Torsional levels of difluoro(methoxy)methane

Let φ be the H–C–O–C dihedral angle of difluoro(methoxy)methane (SMILES COC(F)F). In cm⁻¹, on 2π-periodic functions,

H = −(d/dφ)F(d/dφ) + V, F = 1.46 + 0.01 cos φ − 0.12 cos 2φ,
V = 994 + 110 cos φ − 387 cos 2φ + 545 cos 3φ + 42 cos 4φ − 6 cos 5φ.

V was fitted to MP2/def2-TZVP energies along a relaxed scan (rms error 10 cm⁻¹), and F to the inverse reduced moment of inertia; the rounded numbers define H. Let E₀ < E₁ < … be the levels whose states are even in φ. Bound the ground level E₀ and the spacings above it, and find what they prove about the shape of difluoro(methoxy)methane. All claims are about this model, not about experiment.

Bounds, including derived ones, the tabulated min U and any figure marked "at least", are rounded outwards (lower ones down, upper ones up). Percentages come from the printed numbers.

Between 0° and 180°, V peaks at 0° (1298.0) and 110° (1738.2). The well at 51° has V = 621.165 and V″ = 4576.40, so its harmonic quantum is √(2·1.49280·4576.40) = 116.890 and its harmonic ground level 679.610. The well at 180° has V = 0.000 and V″ = 5741.00, so its harmonic quantum is √(2·1.33000·5741.00) = 123.576 and its harmonic ground level 61.788.

For any S(φ), Barta's inequality with exp S gives E₀ ≥ min U, where U = V − (FS′)′ − FS′². A cosine series S makes U a polynomial in cos φ, whose minimum is checked by Sturm's theorem.

S = −23 cos φ gives U ≈ 592.0 + 73.7 cos φ + 30.7 cos 2φ + 550.5 cos 3φ + 26.1 cos 4φ − 6.0 cos 5φ, with the minima 46.7 at 61° and 30.6 at 180°.

S = −28.45118 cos φ + 4.436056 cos 2φ gives a U with the minima 113 at 81°, 61.439894 at 170° and 61.439887 at 180°.

cosines in S | best min U found | distance to the upper bound 61.440549, relative to the zero-point energy 61.4 | time
1 | 30.5 | 50% | 90 ms
2 | 61.43988 | 0.0011% | 100 ms

Excited levels need another argument. Keep cos mφ for m ≤ M. Within the omitted waves H ≥ 1.33m², and only the first 5 of them couple back, so a finite matrix bounds every level from below. That floor passes E₃ only from m ≈ √(678.5/1.33) = 22.6. The upper ends are Ritz values, and the results after this table use M = 48. Rows that would repeat the one above are left out.

M | E₀ | E₃ | time
6 | [−165, 130] | [132, 951] | 8 ms
12 | [−16, 67] | [246, 801] | 10 ms
18 | [61.06, 61.56] | [442, 679] | 20 ms
24 | [61.4396, 61.4413] | [609, 679] | 20 ms
30 | [61.440547, 61.440550] | [678.526974, 678.526976] | 30 ms
36 | [61.440548, 61.440549] | [678.526975, 678.526976] | 40 ms

In this table Barta's bound with 2 cosines is passed at M = 30. The lowest harmonic level, 61.788, is too high by at least 0.34.

With E₁ in [302.8334, 302.8335], the spacing E₁ − E₀ is 241.39 to 241.40. The same truncation works in the other sector, where the bounds are subtracted before rounding. Among sin mφ, the lowest level is 121.67 to 121.68 above E₀. E₀ is about 1236.6 below the lowest peak, at 0°.

Which levels belong to the well at 51°? A Ritz vector's residual, over the certified distance to the neighbouring levels, bounds the error in any probability (Davis–Kahan), here by 9×10⁻⁷. The weights from 0° to 110°, with its symmetric images, are:

level | energy | weight
E₀ | [61.440548, 61.440549] | ≤ 0.001
E₁ | [302.8334, 302.8335] | ≤ 0.001
E₂ | [536.0044, 536.0045] | ≤ 0.001
E₃ | [678.526975, 678.526976] | ≥ 0.999

So E₃ is the first of these levels to lie mostly in that range, and it is below the well's rim, 1738.2. That conformer of difluoro(methoxy)methane is 617.08 to 617.09 cm⁻¹ above the ground level. Against the well at 180°, the minima alone would say 621.17, and the harmonic levels 617.82.

Gaps and ratios use the printed bounds unless stated. Intermediate decimals and uncertified values are each rounded from full precision.